4-state Potts model on the Lieb lattice, with J₁, J₂, J₃ and J₃′

The infinite Lieb lattice consists of the integer points (x, y) with no odd coordinate (type A) or one (type B), with metric R² = x² + y². Each site has one of 4 colours s, and H = Σ J δ(sᵢ, sⱼ), counting each pair once, with couplings labelled by symmetry class.

class | R² | example | pairs per site
1 | 1 | (0,0) to (1,0), A–B | 4/3
2 | 2 | (1,0) to (0,1), B–B | 4/3
3 | 4 | (0,0) to (2,0), A–A | 2/3
3′ | 4 | (−1,0) to (1,0), B–B, a site at its midpoint | 2/3

Bound the ground-state energy per site, E₀, for (J₁, J₂, J₃, J₃′) = (−20, 5, 8, 6), (−20, 7, 16, 8), (−6, −3, 1, 1) and (−6, 4, 2, 1).

With spatial averages P = ⟨δ(sᵢ, sⱼ)⟩, the energy per site is E = (4/3)J₁P₁ + (4/3)J₂P₂ + (2/3)J₃P₃ + (2/3)J₃′P₃′. An inequality that holds in every state of a small cluster can be averaged over all the cluster's symmetry images. That makes it a linear constraint on these moments in any configuration, periodic or not. Below, a, b, c, … are the values on a cluster's sites, in order, and brackets give the classes of their pairs. Each step adds a constraint that the last optimum violates, and minimizes E again. The steps were picked from a wider search, with the final certificate known.

For (−20, 5, 8, 6), E = −(80/3)P₁ + (20/3)P₂ + (16/3)P₃ + 4P₃′. Term by term, E ≥ −80/3 at the moments (P₁, P₂, P₃, P₃′) = (1, 0, 0, 0).
On the right triangle a (0,0), b (1,0), c (0,1) [ab, ac in class 1; bc in 2], weights −1, 1, 1 give ⟨Σ N²⟩ = 3 − 4P₁ + 2P₂ ≥ 1, or L₁ = 1 − 2P₁ + P₂ ≥ 0. Here N is the total weight of the sites of one colour, and 4 integers with a given sum have the least Σ N² when as equal as possible. It was −1 at the last optimum; now linear programming gives E ≥ −20 at (1, 1, 0, 0).
On the straight row a (0,0), b (1,0), c (2,0) [ab, bc in 1; ac in 3], weights 1, −1, 1 give ⟨Σ N²⟩ = 3 − 4P₁ + 2P₃ ≥ 1, or L₂ = 1 − 2P₁ + P₃ ≥ 0. It was −1; now E ≥ −44/3 at (1, 1, 1, 0).
On (−1,0), (0,0), (1,0) [ab, bc in 1; ac in 3′], weights 1, −1, 1 give ⟨Σ N²⟩ = 3 − 4P₁ + 2P₃′ ≥ 1, or L₃ = 1 − 2P₁ + P₃′ ≥ 0. It was −1; now E ≥ −40/3 at (1/2, 0, 0, 0).
On a (−1,0), b (0,0), c (1,0), d (0,1) [ab, bc, bd in 1; ad, cd in 2; ac in 3′], weights 1, −1, 1, 1 give ⟨Σ N²⟩ = 4 − 6P₁ + 4P₂ + 2P₃′ ≥ 1+1, or L₄ = 1 − 3P₁ + 2P₂ + P₃′ ≥ 0. It was −1/2; now E ≥ −112/9 at (2/3, 1/3, 1/3, 1/3).
On the centred square a (0,−1), b (−1,0), c (0,0), d (1,0), e (0,1) [ac, bc, cd, ce in 1; ab, ad, be, de in 2; ae, bd in 3′], weights 1, 1, −2, 1, 1 give ⟨Σ N²⟩ = 8 − 16P₁ + 8P₂ + 4P₃′ ≥ 1+1, or L₅ = 3 − 8P₁ + 4P₂ + 2P₃′ ≥ 0. It was −1/3; now E ≥ −12 at (3/4, 1/2, 1/2, 1/2).
The certificate is E + 12 = (4/3)L₁ + (16/3)L₂ + (4/3)L₃ + (4/3)L₅, in which no term is negative. From above, a search of periodic cells suggests colour 1 where y ≡ 0, 3 mod 4; otherwise colour 2 (6-site cell). Per cell 6 of 8, 4 of 8, 2 of 4 and 2 of 4 pairs are alike, which matches the optimum, so E₀ = −12.
Relative to the ordering energy (a uniformly random configuration’s energy minus this one’s), −8/3 + 12 = 28/3, the gap went 157%, 86%, 29%, 14%, 4.8%, 0, and dropping one constraint reopens it to 3.6% (L₁), 43% (L₂), 7.1% (L₃) or 4.8% (L₅). For general couplings the multipliers are (−4J₁ − 4J₂ − 4J₃ − 4J₃′)/3 on L₁, 2J₃/3 on L₂, (−2J₁ − 4J₂ − 2J₃)/3 on L₃ and (J₁ + 2J₂ + J₃ + J₃′)/3 on L₅. Varying J₃′ alone, the proof holds for 2 ≤ J₃′ ≤ 7. Below 2 the structure is beaten by colour 1 everywhere, with moments (1, 1, 1, 1). Above 7 it is beaten by colour 1 at (0,0), (2,1), (1,2); colour 2 at (3,0), (0,1), (0,2); otherwise colour 3, with periods (2,2), (−2,4) (9-site cell), with moments (1/2, 1/4, 0, 0).

For (−20, 7, 16, 8), E = −(80/3)P₁ + (28/3)P₂ + (32/3)P₃ + (16/3)P₃′. With L₁ to L₅, E ≥ −11 at (1/2, 1/4, 0, 0).
The certificate is E + 11 = 4L₂ + (7/3)L₅ + (20/3)P₃ + (2/3)P₃′. Take colour 1 at (0,0), (2,1), (1,2); colour 2 at (3,0), (0,1), (0,2); otherwise colour 3, with periods (2,2), (−2,4) (9-site cell). Per cell 6 of 12, 3 of 12, 0 of 6 and 0 of 6 pairs are alike, which matches the optimum, so E₀ = −11.
Relative to the ordering energy, −1/3 + 11 = 32/3, dropping one constraint reopens the gap to 16% (L₂). Dropping just L₅ costs nothing. The simpler choice of colour 1 at (0,0), (1,0), (1,2); otherwise colour 2, with periods (2,2), (2,−2) (6-site √2×√2 cell) has moments (1/2, 0, 0, 1), so the certificate's nonzero terms are L₅ = 1 and P₃′ = 1, and it lies (7/3)·1 + (2/3)·1 = 3 above the lower bound.

For (−6, −3, 1, 1), E = −8P₁ − 4P₂ + (2/3)P₃ + (2/3)P₃′. With L₁ to L₅, E ≥ −32/3 at (1, 1, 1, 1).
The certificate is E + 32/3 = (2/3)L₂ + (2/3)L₃ + (16/3)(1 − P₁) + 4(1 − P₂). Take colour 1 everywhere. Per cell 4 of 4, 4 of 4, 2 of 2 and 2 of 2 pairs are alike, which matches the optimum, so E₀ = −32/3.
Relative to the ordering energy, −8/3 + 32/3 = 8, dropping one constraint reopens the gap to 8.3% (L₂) or 4.2% (L₃). As P₃′ = 1 + L₃ − 2(1 − P₁), and P₃′ ≤ 1 always, any configuration within ε of E₀ has 1 − (3/8)ε ≤ P₃′ ≤ 1.

For (−6, 4, 2, 1), E = −8P₁ + (16/3)P₂ + (4/3)P₃ + (2/3)P₃′. With L₁ to L₅, E ≥ −11/3 at (1/2, 0, 0, 1/2).
The certificate is E + 11/3 = (8/3)L₁ + (1/3)L₅ + (4/3)P₂ + (4/3)P₃. Take colour 1 at (0,0), (1,0), (1,2); colour 2 at (2,0), (2,1), (0,5); colour 3 at (3,0), (0,4), (1,4); otherwise colour 4, with periods (2,2), (4,−4) (12-site cell). Per cell 8 of 16, 0 of 16, 0 of 8 and 4 of 8 pairs are alike, which matches the optimum, so E₀ = −11/3.
Relative to the ordering energy, −1/6 + 11/3 = 7/2, dropping one constraint reopens the gap to 9.5% (L₁). Dropping just L₅ costs nothing. For general couplings the multipliers are (−2J₁ − 4J₃′)/3 on L₁, J₃′/3 on L₅, (2J₁ + 4J₂)/3 on P₂ and 2J₃/3 on P₃. Varying J₃′ alone, the proof holds for 0 ≤ J₃′ ≤ 3. Below 0 the structure is beaten by colour 1 at (0,0), (1,0), (1,2); otherwise colour 2, with periods (2,2), (2,−2) (6-site √2×√2 cell), with moments (1/2, 0, 0, 1).

The searches whose results were kept took under 0.01 s, with candidate clusters and inequalities already listed.